The mixture A₄B₂C₂ in a three-dimensional trap, with Gaussian forces

Four bosons A of mass 1, two bosons B of mass 4 and two bosons C of mass 3 move in ℝ³, each with p²/2m + ½mx² (ħ = ω = 1). A pair at distance r has V = exp(−r²/4) for AA, V = −exp(−r²/4) for AB, V = −1.5 exp(−r²/4) for AC, V = 0.5 exp(−r²/4) for BB, V = −1.5 exp(−r²/4) for BC and V = 0 for CC. E is the ground-state energy.

Bounds, including those on the pairs' levels, are rounded outwards (lower ones down, upper ones up); a tiny safety margin can shift even round values. The gap and percentages come from the printed numbers.

The total mass is 4 + 8 + 6 = 18. Post's identity makes H − 3/2 a sum of pair terms ½wp² + ½kr² + V, with k = mm′/18 and w = (m + m′)²/(18mm′). Bazley's projection certifies their levels.
pair | number | k | w | √(wk) | first order | level ≥
AA | 6 | 1/18 | 2/9 | 0.1111 | 0.1667 + 0.5443 | 0.4668
AB | 8 | 2/9 | 25/72 | 0.2778 | 0.4167 − 0.6650 | −0.3025
AC | 8 | 1/6 | 8/27 | 0.2222 | 0.3333 − 0.9743 | −0.7744
BB | 1 | 8/9 | 2/9 | 0.44444 | 0.6667 + 0.4190 | 1.0816
BC | 4 | 2/3 | 49/216 | 0.38889 | 0.5833 − 1.2230 | −0.6765
CC | 1 | 1/2 | 2/9 | 0.3333 | 0.5000 + 0 | 0.4999
So E ≥ 1.5 + 6 × 0.4668 − 8 × 0.3025 − 8 × 0.7744 + 1.0816 − 4 × 0.6765 + 0.4999 = −5.4389.

The internal kinetic energy of A₄, B₂ and C₂ can be reshared, since any normalized mix of pᵢ − P/N, pⱼ − P′/N′ and two species' relative momentum is conjugate to r, with P and P′ their total momenta. A share s from N bosons of total mass M gives like pairs w = 4s/M, and n unlike pairs √w = Σ√(s(N − 1)²/Mn) + √((M + M′)²/18MM′n). A gives 0.041 (was 2/9) to AA, 0.437 (was 4/9) to AB and 0.522 (was 1/3) to AC; B gives 0.355 (was 2/9) to AB, 0.231 (was 4/9) to BB and 0.414 (was 1/3) to BC; C gives 0.421 (was 2/9) to AC, 0.413 (was 4/9) to BC and 0.166 (was 1/3) to CC (0.82 s to optimize).
pair | w, rounded down | √(wk) | first order | level ≥
AA | 0.041 × 1 ≥ 0.041000 | 0.04773 | 0.0716 + 0.7469 | 0.4043
AB | [√(0.437 × 9/32) + √(0.355 × 1/64) + √(1/32)]² ≥ 0.36220 | 0.2837 | 0.4256 − 0.6600 | −0.2887
AC | [√(0.522 × 9/32) + √(0.421 × 1/48) + √(25/864)]² ≥ 0.41850 | 0.2641 | 0.3962 − 0.9093 | −0.6499
BB | 0.231 × 1/2 ≥ 0.11550 | 0.3204 | 0.4806 + 0.4393 | 0.9165
BC | [√(0.414 × 1/32) + √(0.413 × 1/24) + √(49/864)]² ≥ 0.23335 | 0.3944 | 0.5916 − 1.2196 | −0.6652
CC | 0.166 × 2/3 ≥ 0.11066 | 0.2352 | 0.3528 + 0 | 0.3528
Now E ≥ 1.5 + 6 × 0.4043 − 8 × 0.2887 − 8 × 0.6499 + 0.9165 − 4 × 0.6652 + 0.3528 = −4.9745.

From above take exp(−½Σar²), with a = −0.014 for AA, 0.34 for AB, 0.32 for AC, 0.85 for BB, 0.92 for BC and 0.55 for CC. A pair has ⟨r²⟩ = (3/2)R and ⟨exp(−r²/4)⟩ = (1 + R/4)^(−3/2), where R is its resistance in a network of conductances a. Modes within A have stiffness −4 × 0.014 + 2 × 0.34 + 2 × 0.32 = 1.264, within B have stiffness 4 × 0.34 + 2 × 0.85 + 2 × 0.92 = 4.9 and within C have stiffness 4 × 0.32 + 2 × 0.92 + 2 × 0.55 = 4.22. Energies are rounded up.
pair | R | (3/4)a(1/m + 1/m′) | (3/4)kR | ⟨V⟩ | all such pairs
AA | 2/1.264 ≈ 1.5823 | −0.0210 | 0.0660 | 0.6066 | 3.9096
AB | (3/4)/1.264 + (1/2)/4.9 + 1/4.2297 ≈ 0.93182 | 0.3188 | 0.1554 | −0.7304 | −2.0496
AC | (3/4)/1.264 + (1/2)/4.22 + 1/4.124 ≈ 0.9543 | 0.3200 | 0.1193 | −1.0881 | −5.1904
BB | 2/4.9 ≈ 0.4082 | 0.3188 | 0.2722 | 0.4322 | 1.0232
BC | (1/2)/4.9 + (1/2)/4.22 + 1/4.9988 ≈ 0.42057 | 0.4025 | 0.2103 | −1.2911 | −2.7132
CC | 2/4.22 ≈ 0.4739 | 0.2750 | 0.1778 | 0 | 0.4528
With the centre of mass, E ≤ −3.0676.

So −4.9745 ≤ E ≤ −3.0676. The gap 1.9069 is 8.0% of the trial state's Σ|⟨V⟩| = 23.8, and resharing closed 20% of Post's. Gaussians of the unrounded widths overshoot the reshared levels by totals of 1.7264 for AA, 0.0418 for AB, 0.0800 for AC, 0.0002 for BB, 0.0021 for BC and 0.0001 for CC, leaving 0.0563 for the trial state's extra kinetic energy and rounding. Attraction wins, as E is below the free 12. Without the trap this state has internal energy −8.452 or less, so some of the atoms bind by themselves.

Changing only AB gives:
V for AB | A's share to AB | Post | reshared | upper
exp(−r²/4) | 0.06 | 4.900 | 5.934 | 7.874
−0.5 exp(−r²/4) | 0.354 | −2.469 | −1.992 | −0.188
−2 exp(−r²/4) | 0.558 | −11.729 | −11.149 | −9.047